SU(2) electrons at fillings 1/2, 3/5 and 5/3 of graphene's N = 1 Landau level, near a weaker dielectric

Electrons with two degenerate flavours on the infinite plane are confined to graphene's N = 1 Landau level, with ν particles per flux quantum. Lengths are in magnetic lengths ℓ, and energies in e²/ℓ. A half-space with 0.25 times the host's permittivity begins at distance 0.8, which gives each unit charge an image 0.6. The pair potential is v(r) = 1/r + 0.6/√(r² + 2.56), with transform v̂(k) = 2π(1 + 0.6 exp(−1.6k))/k. The level's form factor is F = 1 − (1/4)x, with x = k². We bound ε, the least interaction energy per particle less the uniform mean field, over all flavour states, in this projected model.

Bounds are rounded outwards: lower ones and their terms down, and upper ones (the trial states' energies) up. Gaps and percentages come from the printed numbers.

The guiding centres Rⱼ have a structure factor s = ⟨|Σⱼ exp(ik·Rⱼ)|²⟩/N ≥ 0, averaged over angles and without the mean density's peak. Write x = k² and [f] = ∫s f exp(−x/2) dx. A particle has on average aₘ = 2ν − 2(−1)ᵐ + [Lₘ] ≥ 0 partners of relative angular momentum m, with Laguerre's Lₘ(x). Swapping a pair's flavours gives −(−1)ᵐ, so the SU(2) generators' structure factor, also nonnegative, has moments [Lₘ]′ = 3 − (3/2)aₘ for even m and −3 + (1/2)aₘ for odd m. Pairs of holes can't be negative in number either, so aₘ ≥ 12 − 12/ν for odd m and 4 − 4/ν for even m. With U = (1 − (1/4)x)² v̂/(4π), ε = ε₀ + [U]/2, where ε₀ = −½∫U exp(−x/2) dx = −0.55921, rounded down. Since s ≥ 0, any W ≤ U has [W] ≤ [U], and any Y ≥ 0 has [Y] ≥ 0. A certificate is a W whose moment the constraints bound from below. Interval arithmetic proves each inequality for all x > 0.

ν = 1/2. No short certificate was found that gains much.

ν = 3/5. No short certificate was found that gains much.

ν = 5/3.
W = 0.2336L₀ + 0.1011L₁ + 0.0424L₂ + 0.0062L₃ = 0.3833 − 0.2045x + 0.061x²/2 − 0.0062x³/6 ≤ U

x | 0.5 | 1 | 2.5 | 4 | 7 | 9.5 | 15
U | 0.6462 | 0.3153 | 0.0466 | 0 | 0.1072 | 0.3080 | 0.9775
W | 0.2885 | 0.2083 | 0.0465 | −0.0128 | 0.0919 | 0.3072 | 0.6908

So [W] ≥ 0.01637 + 0.2336(a₀ − 8/5) + 0.1011(a₁ − 24/5) + 0.0424(a₂ − 8/5) + 0.0062(a₃ − 24/5), and ε ≥ −0.55921 + 0.00818 = −0.55103.

Upper bounds come from Hartree–Fock states with full flavours and one partly filled. Uniform occupation f of a flavour gives its particles fε₀.

State | ν = 1/2 | ν = 3/5 | ν = 5/3
uniform occupation | −0.279 | −0.335 | −0.4846
stripes | −0.464 (period 4.2) | −0.481 (period 4.3) | −0.5318 (period 4.4)
triangular Wigner crystal | −0.479 | −0.501 (of holes) | −0.5400 (of holes)
triangular crystal of 2-particle bubbles | −0.470 | −0.481 (of holes) | −0.5300 (of holes)
triangular crystal of 3-particle bubbles | −0.449 | −0.454 (of holes) | −0.5179 (of holes)

Optimized lower bounds follow, first from the pair constraints up to a given m, and last with one group of them left out.

Constraints | ν = 1/2 | ν = 3/5 | ν = 5/3 | Time
s ≥ 0 alone | −0.560 | −0.560 | −0.5593 | –
m ≤ 1 | −0.560 | −0.560 | −0.5568 | 0.04 s
m ≤ 3 | −0.560 | −0.560 | −0.5511 | 0.04 s
m ≤ 5 | −0.560 | −0.560 | −0.5511 | 0.06 s
m ≤ 7 | −0.559 | −0.560 | −0.5511 | 0.08 s
m ≤ 11 | −0.558 | −0.559 | −0.5510 | 0.1 s
m ≤ 15 | −0.558 | −0.559 | −0.5509 | 0.2 s
m ≤ 19 | −0.558 | −0.559 | −0.5509 | 0.2 s
m ≤ 19 without aₘ ≥ 0 | −0.560 | −0.560 | −0.5509 | –
m ≤ 19 without the flavour channel | −0.558 | −0.559 | −0.5509 | –
m ≤ 19 without hole pairs | – | – | −0.5593 | –

With gaps relative to the best trial energy:
At ν = 1/2, −0.558 ≤ ε ≤ −0.479 (16%); at maximal polarization, the pair constraints of the one partly filled flavour give ε ≥ −0.555.
At ν = 3/5, −0.559 ≤ ε ≤ −0.501 (12%); at maximal polarization, the pair constraints of the one partly filled flavour give ε ≥ −0.544.
At ν = 5/3, −0.5509 ≤ ε ≤ −0.5400 (2.0%); at maximal polarization, the pair constraints of the one partly filled flavour give ε ≥ −0.5506.

The first amplitudes at the relaxations' optima are uncertified, and 0 means under 0.0005. They're left out for ν = 3/5.

m | 0 | 1 | 2 | 3 | 4 | 5 | 6 | 7
pseudopotential Vₘ | 0.941 | 0.689 | 0.546 | 0.444 | 0.388 | 0.349 | 0.320 | 0.297
ν = 1/2: aₘ with pair constraints | 0 | 0.09 | 0 | 4.59 | 1.37 | 0 | 0 | 0
in the best trial state | 0 | 1.18 | 0 | 2.57 | 0 | 1.99 | 0 | 1.50
ν = 5/3: aₘ with pair constraints | 1.60 | 4.80 | 1.60 | 4.80 | 1.70 | 5.87 | 1.62 | 4.80